Temple's bound by hand for the lowest Pᵉ level of charges −2, −1, +6 with masses 2, 3, ∞

Particles 1, 2 and 3 have charges −2, −1, +6 and masses 2, 3, ∞, and move in continuous space. With ħ = 1,
H = p₁²/4 + p₂²/6 − 12/r₁ − 6/r₂ + 2/r₁₂,
where r₁ and r₂ are measured from particle 3.
The Pᵉ sector has L = 1 and even parity. It has no s orbitals, so its continuum starts at E∞ = −36, the 2p energy of the pair (1, 3). Enclose its lowest level E₁ with a single exponential, relative to the binding energy B = E∞ − E₁.

Bounds are rounded outwards (lower ones down, upper ones up). Gaps and the final percentages come from the printed numbers.

The next level. Removing the positive term 2/r₁₂ lowers the first levels to −49.5 (2p2p), −42 (2p3p) and −39.375 (2p4p). On 2p2p and 2p3p, r₁₂ has the matrix D ≈ [0.35397, −0.083244; −0.083244, 0.73142], and by Cauchy–Schwarz 1/r₁₂ is at least the operator that is D⁻¹ on them and 0 elsewhere (Bazley's projection). Adding 2D⁻¹ to their energies gives [−43.694, 0.661; 0.661, −39.190], with eigenvalues −43.789 and −39.095. 2p4p and the higher states stay put, so, rounding down, E₂ ≥ −39.38. With no level in between, (H − E₁)(H + 39.38) ≥ 0, which is Temple's E₁ ≥ ⟨H⟩ − σ²/(−39.38 − ⟨H⟩) for a state with ⟨H⟩ < −39.38 and variance σ².

An uncorrelated function. Take φ = A exp(−12r₁ − 7r₂), with wⱼ = xⱼ + iyⱼ, A = w₁z₂ − z₁w₂ and θᵢ the angle at particle i:
Hφ/φ = −265/6 − 4/(3r₂) + 2/r₁₂.
Here ⟨1/r₂⟩ = 3.5 and ⟨1/r₁₂⟩ ≈ 2.84457, so ⟨H⟩ ≈ −44.16667 − 4.66667 + 5.68914 = −43.1442, which rounds up to −43.144. Also ⟨1/r₁₂²⟩ ≈ 10.1174, ⟨1/r₂²⟩ = 49/3 and ⟨1/(r₂r₁₂)⟩ ≈ 11.7028. The covariances of 1/r₂ and 1/r₁₂ are
[4.083, 1.747; 1.747, 2.026].
Weighted by the coefficients in Hφ/φ, the diagonal gives 7.259 + 8.104 and the cross terms −9.317, so σ² ≈ 6.05. Subtracting 6.05/3.764 gives −44.76 ≤ E₁ ≤ −43.144.

A correlated function. Take φ = A exp(−12r₁ − 8.5r₂ + 0.6r₁₂):
Hφ/φ = −5783/120 − 1/(3r₂) + 1/r₁₂ + 3.6 cos θ₁ + 1.7 cos θ₂.
Here ⟨1/r₂⟩ ≈ 4.0162, ⟨1/r₁₂⟩ ≈ 3.0122, ⟨cos θ₁⟩ ≈ 0.55203 and ⟨cos θ₂⟩ ≈ 0.77933, so ⟨H⟩ ≈ −48.1917 − 1.3387 + 3.0122 + 1.9873 + 1.3249 = −43.206. The covariances of 1/r₂, 1/r₁₂, cos θ₁ and cos θ₂ are
[5.500, 1.906, 0.3177, −0.3083; 1.906, 2.181, −0.1054, −0.1488; 0.3177, −0.1054, 0.1336, −0.02480; −0.3083, −0.1488, −0.02480, 0.06246].
Weighted by the coefficients in Hφ/φ, the diagonal gives 0.611 + 2.181 + 1.731 + 0.181 and the cross terms −3.252, so σ² ≈ 1.452. Subtracting 1.452/3.826 gives −43.586 ≤ E₁ ≤ −43.206.

For scale, a separate calculation with 91 Hylleraas terms gives −43.283166 ≤ E₁ ≤ −43.283147, whose upper end gives B ≈ 7.28. These are several choices of exp(−αr₁ − βr₂ + γr₁₂), some tuned on a coarse grid:
choice | α, β, γ | E₁ ≤ | σ² | E₁ ≥ | gap/B
hydrogenic | 12, 9, 0 | −42.789 | 10.9 | −45.99 | 0.44
tuned for ⟨H⟩ at γ = 0 | 11.5, 7.5, 0 | −43.179 | 6.50 | −44.89 | 0.24
tuned for Temple at γ = 0 | 12, 7, 0 | −43.144 | 6.05 | −44.76 | 0.22
tuned for ⟨H⟩ | 12, 8, 0.6 | −43.251 | 1.464 | −43.630 | 0.052
tuned for Temple | 12, 8.5, 0.6 | −43.206 | 1.452 | −43.586 | 0.052
exact cusps | 12, 9, 1.2 | −43.082 | 6.04 | −44.72 | 0.23

One more term, ψ = (1 + t f) A exp(−12r₁ − 8.5r₂ + 0.6r₁₂), with t chosen for the lower bound:
f | t | E₁ ≤ | σ² | E₁ ≥ | gap/B
r₁₂² | −0.11 | −43.193 | 1.424 | −43.567 | 0.051
r₁r₂ cos θ₃ | 0.45 | −43.211 | 1.20 | −43.525 | 0.043
(r₁ − r₂)² | 0.17 | −43.217 | 1.325 | −43.563 | 0.048
r₂² | 0.89 | −43.261 | 1.11 | −43.548 | 0.039
The table leaves out f = r₁₂, r₁r₂, r₁, r₂ and (r₁₂ − r₂), each of which removes under 3% of the lower bound's error. For f = r₁r₂ cos θ₃, in Lehmann's form, E₁ ≥ −39.38 + ‖(H + 39.38)ψ‖²/⟨ψ|H + 39.38|ψ⟩ ≈ −39.38 − (16.09 − 1.022t + 1.031t²)/(3.826 + 0.005274t − 0.03338t²), which at t = 0.45 is at least −43.525.

Measured from −43.283147, that function's upper bound is 0.99% of B higher and its lower bound 3.3% lower, against 85% without repulsion. Bazley's small matrix itself gives E₁ ≥ −43.79, which is 7.0% lower.